Delsarte–Yudin and Cohn–Woo three-point bounds for 30 particles on the sphere S⁴ with the long-range repulsion −r

N = 30 classical particles lie on the unit sphere in ℝ⁵, and r is the chord between two. The energy E sums −r over all 435 pairs, and E₀ is its minimum.

Bounds are rounded outwards (lower ones down, upper ones up). The percentages that pairs and triples leave or close come from the printed bounds.

With t = x·y = 1 − r²/2, a pair has f(t) = −(2 − 2t)^(1/2). The zonal polynomials of S⁴ are P₁ = t, P₂ = (5t² − 1)/4, P₃ = (7t³ − 3t)/4, P₄ = (21t⁴ − 14t² + 1)/8, P₅ = (33t⁵ − 30t³ + 5t)/8, … By the addition theorem, each structure factor S_k = 1 + (1/15) Σ_pairs P_k(t) is a sum of squares. For h = Σ c_k P_k,
E = 450 c₀ − 15 h(1) + Σ_pairs (f − h) + 15 Σ_(k≥1) c_k S_k,
so E₀ ≥ 450 c₀ − 15 h(1) if h ≤ f and c₁, c₂, … ≥ 0.

Where should h touch f? The uniform moments are ⟨t^j⟩ = 0, 1/5, 0, 3/35, 0, … If S₁ to S_m vanished, a particle's 29 partners would have Σ t^j = 30⟨t^j⟩ − 1 = −1, 5, −1, 11/7, −1, … up to j = m. Rule m, the Gauss or Radau quadrature for these sums, puts w partners at each root t of a polynomial. As f's derivatives are nonnegative, its Hermite interpolant there is an h ≤ f. Each has c_k ≥ 0, and proves E₀ ≥ 15 Σ w f. The last column is the rule's own 1 + Σ w P_(m+1)(t), which no real configuration can make negative. All entries are calculated from the unrounded t and w.
m | polynomial | t (w) | f(t) | lower bound | S_(m+1)
1 | 29t + 1 | −1/29 (29) | −1.438 | −625.7 | −6.2
2 | (t + 1)(7t − 1) | −1 (4.5), 1/7 (24.5) | −2.000, −1.309 | −616.18 | −6.0
3 | 6t² + t − 1 | −1/2 (12.8), 1/3 (16.2) | −1.732, −1.155 | −613.146 | −1.5
4 | (t + 1)(7t² − 1) | −1 (1), −0.378 (14), 0.378 (14) | −2.000, −1.660, −1.115 | −612.8505 | 0
The rule for m = 5 is the same. Rule 4 has S₆ = 4.4, S₇ = 0, S₈ = 0.51, S₉ = 0, S₁₀ = 2.3, and nothing negative up to k = 18, so by duality those degrees add nothing.

For an explicit h of degree 4, round the nodes to −1, −0.4, −0.4, 0.4, 0.4 (doubled where h is tangent). Calculated unrounded and shown to 6 decimals, f's divided differences are
order 0: −2, −1.67332, −1.67332, −1.095445, −1.095445
order 1: 0.544467, 0.597614, 0.722344, 0.912871
order 2: 0.08858, 0.155912, 0.238159
order 3: 0.048094, 0.102809
order 4: 0.039082
h = −2 + 0.544467(t + 1) + 0.08858(t + 1)(t + 0.4) + 0.048094(t + 1)(t + 0.4)² + 0.039082(t + 1)(t + 0.4)²(t − 0.4)
= −1.414908 + 0.705894t + 0.184529t² + 0.102809t³ + 0.039082t⁴
= −1.374652 + 0.749955 P₁ + 0.168467 P₂ + 0.058748 P₃ + 0.014888 P₄.
Here f − h = (t + 1)(t + 0.4)²(t − 0.4)² f⁽⁵⁾(ξ)/120 ≥ 0, h(1) = −0.38259 and E₀ ≥ −612.855.

Could real particles follow rule 4? Call its shells A, B, C. The polynomials ℓ_a = Σ ℓ_ak P_k that are 1 on shell a and 0 on the others are 0.0667 + 0.9333 P₂, 0.3785 − 1.3229 P₁ − 1.7014 P₂, 0.5549 + 1.3229 P₁ + 0.768 P₂. Sums of their products would be uniform averages, so a pair in shell c, at t, would carry 30 Σ ℓ_ak ℓ_bk P_k(t)/n_k − ℓ_a(1)δ_bc − ℓ_b(1)δ_ac triangles with the other sides a and b, where n_k = 1, 5, 14 counts harmonics. The table uses the unrounded t and ℓ, and takes each triangle on one of its sides.
ab on c | Gram determinant | count
AA on A | −4 | 0
AB on A | −1.899 | 0
AC on A | −0.387 | 0
BB on A | −0.571 | 0
BC on A | 0 | 14
CC on A | −0.571 | 0
BB on B | 0.463 | 5.177
BC on B | 0.679 | 7.823
CC on B | 0.463 | 5.177
CC on C | 0.679 | 7.823
The counts aren't all integers.

For three distinct particles x, y, z let u = x·y, v = x·z, p = y·z − uv and q = (1 − u²)(1 − v²). The zonal polynomials of the azimuths about x become Q₀ = 1, Q₁ = p, Q₂ = (4p² − q)/3, Q₃ = 2p³ − pq, Q₄ = (16p⁴ − 12p²q + q²)/5, Q₅ = (16p⁵ − 16p³q + 3pq²)/3, … Averaged over triples, M_k[i, j] = 28⟨u^i v^j Q_k⟩ + ⟨u^(i+j) (1 − u²)^k⟩ is positive semidefinite, by the same addition theorem, and the Gram determinant requires q ≥ p². A semidefinite program adds this up to total degree D, and interval arithmetic verifies its bound.
D | moments | nearest shells t (w) with w > 0.06, uncertified | lower bound | seconds
8 | 40 | −1 (1), −0.38 (14), 0.38 (14) | no gain | 0.1
10 | 66 | −1 (1), −0.38 (14), 0.38 (14) | no gain | 0.7
12 | 101 | −1 (1), −0.38 (14), 0.38 (14) | no gain | 1.6
14 | 146 | −1 (1), −0.38 (14), 0.38 (14) | no gain | 5.3

The best of 1000 numerical descents has, numerically, 2 kinds of site (24 + 6). Its pairs lie at t = −1 (×15), −0.417 (×72), −0.408 (×72), −0.333 (×36), −0.250 (×24), 0 (×12), 0.250 (×24), 0.333 (×36), 0.408 (×72), 0.417 (×72), where f = −2.000, −1.683, −1.678, −1.633, −1.581, −1.414, −1.224, −1.155, −1.088, −1.080 (at the unrounded t). Its verified energy gives −612.8505 ≤ E₀ ≤ −612.7931. Random positions average −596.57, so the correlation energy (the amount that the upper bound saves) is 16.22. Pairs alone leave 0.35% of the correlation energy. Triples close 0% of that at D = 8, 0% at D = 10, 0% at D = 12 and 0% at D = 14, leaving 0.35%.